14 spin-polarized electrons on Haldane's sphere at 2l = 30 with V₁ and V₃ repulsion

N = 14 spin-polarized electrons share the 31 orbitals of one Landau level on a sphere, a finite shell with l = 15. That is one flux quantum below the value 2l = (5/2) N − 4 of Jain's ν = 2/5 state. With n_m the number of pairs of angular momentum 2l − m (m odd), and Haldane's pseudopotentials V_m as coefficients,
H = n₁ + 0.5 n₃.
Bound the ground-state energy E.

Bounds are rounded outwards (lower ones down, upper ones up), and the certificate's constant down. Gaps come from the printed numbers, and the shares of the excess are rounded to sum to 100%.

The 15 numbers n_m ≥ 0 sum to 91. Spread evenly over the pair states they give 16.93, the mean energy of all 2.6×10⁸ states. The occupations 1100000011111110000000001111100 of the L_z orbitals give E ≤ 12.50. An unrestricted determinant (0.4 s) gives E ≤ 12.39. Gaps to the best upper bound are given as shares of the 4.54 gained below that mean.

Minimizing ⟨H⟩ over mean n_m, under conditions that every state obeys, bounds E from below. The rank-k density multipole has the square G_k = 14 + 2 Σ R_k(m) n_m ≥ 0, where the 6j symbol in R_k(m) = 31(−1)^m{15 15 30−m; 15 15 k} makes it a polynomial in x = (30 − m)(31 − m)/480 − 1: R₁ = x, R₂ = (480 x² + x − 160)/319.
The G_k with k ≤ 2 leave the bound at the trivial 0.
With G₁, …, G₃ alone, the minimum 4.13 has n₁ ≈ 4.14, n₅ ≈ 45.73, n₁₇ ≈ 31.34 and n₁₉ ≈ 9.80, where R₃ ≈ 0.136, −0.426, 0.337, 0.139 and G₁ = G₂ = G₃ = 0. Dually, with rounded multipliers, every V_m ≥ 0.1687 + 0.5641 R₁ + 0.6470 R₂ + 0.3915 R₃, and Σ R_k n_m ≥ −7, so E ≥ 91·0.1687 − 7·1.6026 ≥ 4.13.
With G₁, …, G₄ alone, the minimum 5.91 has n₁ ≈ 5.91, n₅ ≈ 40.41, n₁₅ ≈ 35.36, n₁₇ ≈ 2.23 and n₂₉ ≈ 7.08, where R₄ ≈ −0.174, −0.042, −0.286, −0.422, 0.958 and G₁ = G₂ = G₃ = G₄ = 0. Dually, again with rounded multipliers, every V_m ≥ 0.2015 + 0.5470 R₁ + 0.6451 R₂ + 0.4417 R₃ + 0.1427 R₄, so E ≥ 91·0.2015 − 7·1.7765 ≥ 5.90.
With G₁, …, G₈ alone, the minimum 6.44 has n₁ ≈ 6.44, n₅ ≈ 37.66, n₁₁ ≈ 9.97, n₁₃ ≈ 10.17, n₁₇ ≈ 4.58, n₁₉ ≈ 18.91 and n₂₉ ≈ 3.28, where R₈ ≈ −0.362, −0.292, −0.011, −0.289, 0.244, 0.290, 0.850 and G₁ = G₂ = G₃ = G₄ = G₇ = G₈ = 0.
With G₁, …, G₁₀ alone, the minimum 6.99 has n₁ ≈ 7.00, n₃ ≈ 0.00689, n₅ ≈ 33.55, n₉ ≈ 14.99, n₁₅ ≈ 6.54, n₁₇ ≈ 15.84, n₂₁ ≈ 9.14 and n₂₃ ≈ 3.94, where R₉ ≈ −0.262, 0.047, −0.198, −0.016, 0.286, 0.019, −0.168, 0.277 and G₁ = G₂ = G₃ = G₄ = G₇ = G₈ = G₉ = 0.
Each row gives the bound, and the multipole that its minimum violates most, both from unrounded n_m.
conditions | E ≥ | gap | worst multipole | time
G_k, k ≤ 2 | 0.00 | 273% | G₃ = −69 | <1 ms
G_k, k ≤ 3 | 4.13 | 182% | G₄ = −25 | 1 ms
G_k, k ≤ 4 | 5.91 | 143% | G₇ = −25 | 1 ms
G_k, k ≤ 5 | 5.91 | 143% | G₇ = −25 | 2 ms
G_k, k ≤ 6 | 5.91 | 143% | G₇ = −25 | 2 ms
G_k, k ≤ 8 | 6.44 | 131% | G₉ = −26 | 3 ms
G_k, k ≤ 10 | 6.99 | 119% | G₁₆ = −11 | 7 ms
G_k, k ≤ 12 | 6.99 | 119% | G₁₆ = −11 | 10 ms
G_k, k ≤ 16 | 7.43 | 109% | G₁₇ = −1.9 | 9 ms
G_k, k ≤ 20 | 7.52 | 107% | all ≥ 0 | 10 ms

A rounded certificate for the full linear program subtracts
0.3148 G₁ + 0.2937 G₂ + 0.1825 G₃ + 0.0159 G₄ + 0.0642 G₇ + 0.0402 G₈ + 0.0292 G₉ + 0.0239 G₁₄ + 0.0549 G₁₅ + 0.0658 G₁₆ + 0.0432 G₁₇
from H, leaving the constant −15.7962 and pair energies ≥ 0.2561. So E ≥ 91·0.2561 − 15.7962 ≥ 7.50. The best trial state's excess of 4.89 over that sits, by unrounded values, in G₃ (17%), G₂ (16%), G₇ (12%), G₁₆ (9%), G₁₅ (9%) and G₈ (7%), with the other 30% in smaller terms. The unrounded certificate, which isn't printed, proves the stronger 7.52.

For cubic O, O†O + OO† has no three-body part, so it constrains the n_m too. Its positivity for O = a†a†a† (T1: 41 blocks up to 5×5, 60 ms) gives 9.54 (gap 63%). Adding O = a†a†a (T2: 45 blocks up to 15×15, 0.2 s) gives 10.15 (gap 49%). In all, 10.15 ≤ E ≤ 12.39, with the lower bound from the run with T2, whose own certificate isn't printed.

The mean n_m for m ≤ 19 at each optimum, and the structure factor from all the unrounded n_m (uncertified):
m | x | spread evenly | linear program | + T1, T2 | best trial
1 | 0.81 | 11.55 | 6.95 | 7.16 | 7.58
3 | 0.58 | 10.76 | 1.14 | 5.97 | 9.61
5 | 0.35 | 9.98 | 28.69 | 19.40 | 12.86
7 | 0.15 | 9.20 | 8.58 | 10.25 | 11.97
9 | −0.04 | 8.42 | 7.80 | 8.00 | 8.08
11 | −0.21 | 7.63 | 1.73 | 5.43 | 6.03
13 | −0.36 | 6.85 | 2.32 | 4.12 | 5.49
15 | −0.50 | 6.07 | 7.70 | 5.87 | 5.81
17 | −0.62 | 5.28 | 5.69 | 7.32 | 6.15
19 | −0.73 | 4.50 | 9.99 | 6.53 | 6.11
G_k/14 for k = 1, …, 12, linear program: 0, 0, 0, 0, 3.09, 0.81, 0, 0, 0, 1.26, 1.50, 1.86.
+ T1, T2: 0.01, 0.08, 0.17, 0.40, 2.02, 0.75, 0.40, 0.36, 0.48, 0.83, 1.22, 1.12.
Best trial: 0.08, 0.20, 0.32, 0.44, 1.52, 0.58, 0.64, 0.65, 0.74, 0.76, 0.70, 0.66.

Adding ⟨H⟩ ≤ 12.39 and extremizing each quantity proves that every ground state has 2.75 ≤ ⟨n₁⟩ ≤ 10.72, 3.05 ≤ ⟨n₃⟩ ≤ 19.27, 1.09 ≤ ⟨G₅⟩ ≤ 30.78 and G₁ ≤ 7.94. As L(L + 1) = 240 G₁, its angular momentum is L ≤ 43, out of a possible 119.